An angle-dependent inverse-square term in two dimensions

(a) In polar coordinates in two dimensions, let K = −∇² + 16r² + V(θ)/r² with V = 2 − (1/10) cos θ + cos 2θ (ħ²/2m = 1). Decide whether K is bounded below among states odd in θ, and if so enclose its lowest energy E₀ there.
(b) As in (a), with V = 2 − cos θ + cos 2θ.

Bounds are rounded outwards (lower ones down, upper ones up). Gaps and percentages come from the rounded numbers as printed.

(a) Let Λ be the lowest level among states odd in θ of the angular operator H = −d²/dθ² + V. The radial problem has Λ/r², so by Hardy's inequality K is bounded below in this sector if Λ > 0, and not if Λ < 0. Writing ψ = f(θ) sin θ turns H into −Δ + V on f, where Δf = f″ + 2f′ cot θ, with weight sin²θ, and V gains the constant 1. With c = cos θ ∈ [−1, 1] and the constant 1 included, V = 2c² − c/10 + 2.

For real W(θ), integrating ‖f′ + Wf‖² by parts gives H = A†A + U, with A = d/dθ + W and U = V + div W − W², where div W = W′ + 2W cot θ. As A†A ≥ 0, Λ ≥ inf U, and a number lies under U if the difference can be written with no negative term. With W = (bc + a) sin θ, U = b²c⁴ + 2abc³ + (a² − b² + 4b + 2)c² + (−2ab + 3a − 1/10)c − a² − b + 2, and inf U is largest near a = 0.0267 and b = −0.468. For W = (2/75 − 7c/15) sin θ,
  div W = −28c²/15 + 2c/25 + 7/15 and W² = −49c⁴/225 + 28c³/1125 + 407c²/1875 − 28c/1125 + 4/5625
  U = 49c⁴/225 − 28c³/1125 − 157c²/1875 + 11c/2250 + 13871/5625
  U − 307/125 = (49/225)(c² − 2c/35 − 1/5)² + c²/375 + (7/5625 − c/11250) ≥ 0
so Λ ≥ 307/125 = 2.456.

Take f = 1 + c/40 − c²/5, so that f′ = (2c/5 − 1/40) sin θ. Averaging over the normalized measure, ⟨cⁿ⁺²⟩/⟨cⁿ⟩ = (n + 1)/(n + 4) and odd moments vanish, so ⟨c²⟩ = 1/4, ⟨c⁴⟩ = 1/8 and ⟨c⁶⟩ = 5/64. Then
  norm = ⟨c⁴/25 − c³/100 − 639c²/1600 + c/20 + 1⟩ = 1/200 − 639/6400 + 1 = 5793/6400
  kinetic = ⟨−4c⁴/25 + c³/50 + 51c²/320 − c/50 + 1/1600⟩ = −1/50 + 51/1280 + 1/1600 = 131/6400
  potential = ⟨2c⁶/25 − 3c⁵/125 − 2871c⁴/4000 + 1919c³/16000 + 957c²/800 + 2⟩ = 1/160 − 2871/32000 + 957/3200 + 2 = 70899/32000
and Λ ≤ (131/6400 + 70899/32000)/(5793/6400) = 71554/28965 < 2.4704.

So K is bounded below in this sector. Its Friedrichs extension has E₀ = 8(1 + √Λ), which increases with Λ: E₀ ≥ 8(1 + √(307/125)) = 8 + 8√1535/25 > 20.5373 and E₀ ≤ 8(1 + √(71554/28965)) < 20.5740.

So 20.5373 ≤ E₀ ≤ 20.5740, a gap of 0.18% of E₀ itself. Numerically (uncertified) E₀ ≈ 20.57305. On the same scale the lower bound misses it by 0.17%, and the upper by 0.0046%.

(b) With c = cos θ ∈ [−1, 1] and the constant 1 included, V = 2c² − c + 2.

With W = (bc + a) sin θ, U = b²c⁴ + 2abc³ + (a² − b² + 4b + 2)c² + (−2ab + 3a − 1)c − a² − b + 2, and inf U is largest near a = 0.264 and b = −0.462. For W = (4/15 − 7c/15) sin θ,
  div W = −28c²/15 + 4c/5 + 7/15 and W² = −49c⁴/225 + 56c³/225 + 11c²/75 − 56c/225 + 16/225
  U = 49c⁴/225 − 56c³/225 − c²/75 + 11c/225 + 539/225
  U − 1193/500 = (49/225)(c² − 4c/7 − 1/5)² + (1/375)(c − 1/6)² + 13/16875 ≥ 0
so Λ ≥ 1193/500 = 2.386.

Take f = 1 + c/4 − c²/6, so that f′ = (c/3 − 1/4) sin θ. Averaging over the normalized measure, ⟨cⁿ⁺²⟩/⟨cⁿ⟩ = (n + 1)/(n + 4) and odd moments vanish, so ⟨c²⟩ = 1/4, ⟨c⁴⟩ = 1/8 and ⟨c⁶⟩ = 5/64. Then
  norm = ⟨c⁴/36 − c³/12 − 13c²/48 + c/2 + 1⟩ = 1/288 − 13/192 + 1 = 539/576
  kinetic = ⟨−c⁴/9 + c³/6 + 7c²/144 − c/6 + 1/16⟩ = −1/72 + 7/576 + 1/16 = 35/576
  potential = ⟨c⁶/18 − 7c⁵/36 − 29c⁴/72 + 53c³/48 + 23c²/24 + 2⟩ = 5/1152 − 29/576 + 23/96 + 2 = 2527/1152
and Λ ≤ (35/576 + 2527/1152)/(539/576) = 53/22 < 2.410.

So K is bounded below in this sector. Its Friedrichs extension has E₀ = 8(1 + √Λ), which increases with Λ: E₀ ≥ 8(1 + √(1193/500)) = 8 + 4√5965/25 > 20.357 and E₀ ≤ 8(1 + √(53/22)) = 8 + 4√1166/11 < 20.417.

So 20.357 ≤ E₀ ≤ 20.417, a gap of 0.29% of E₀ itself. Numerically (uncertified) E₀ ≈ 20.4145. On the same scale the lower bound misses it by 0.28%, and the upper by 0.012%.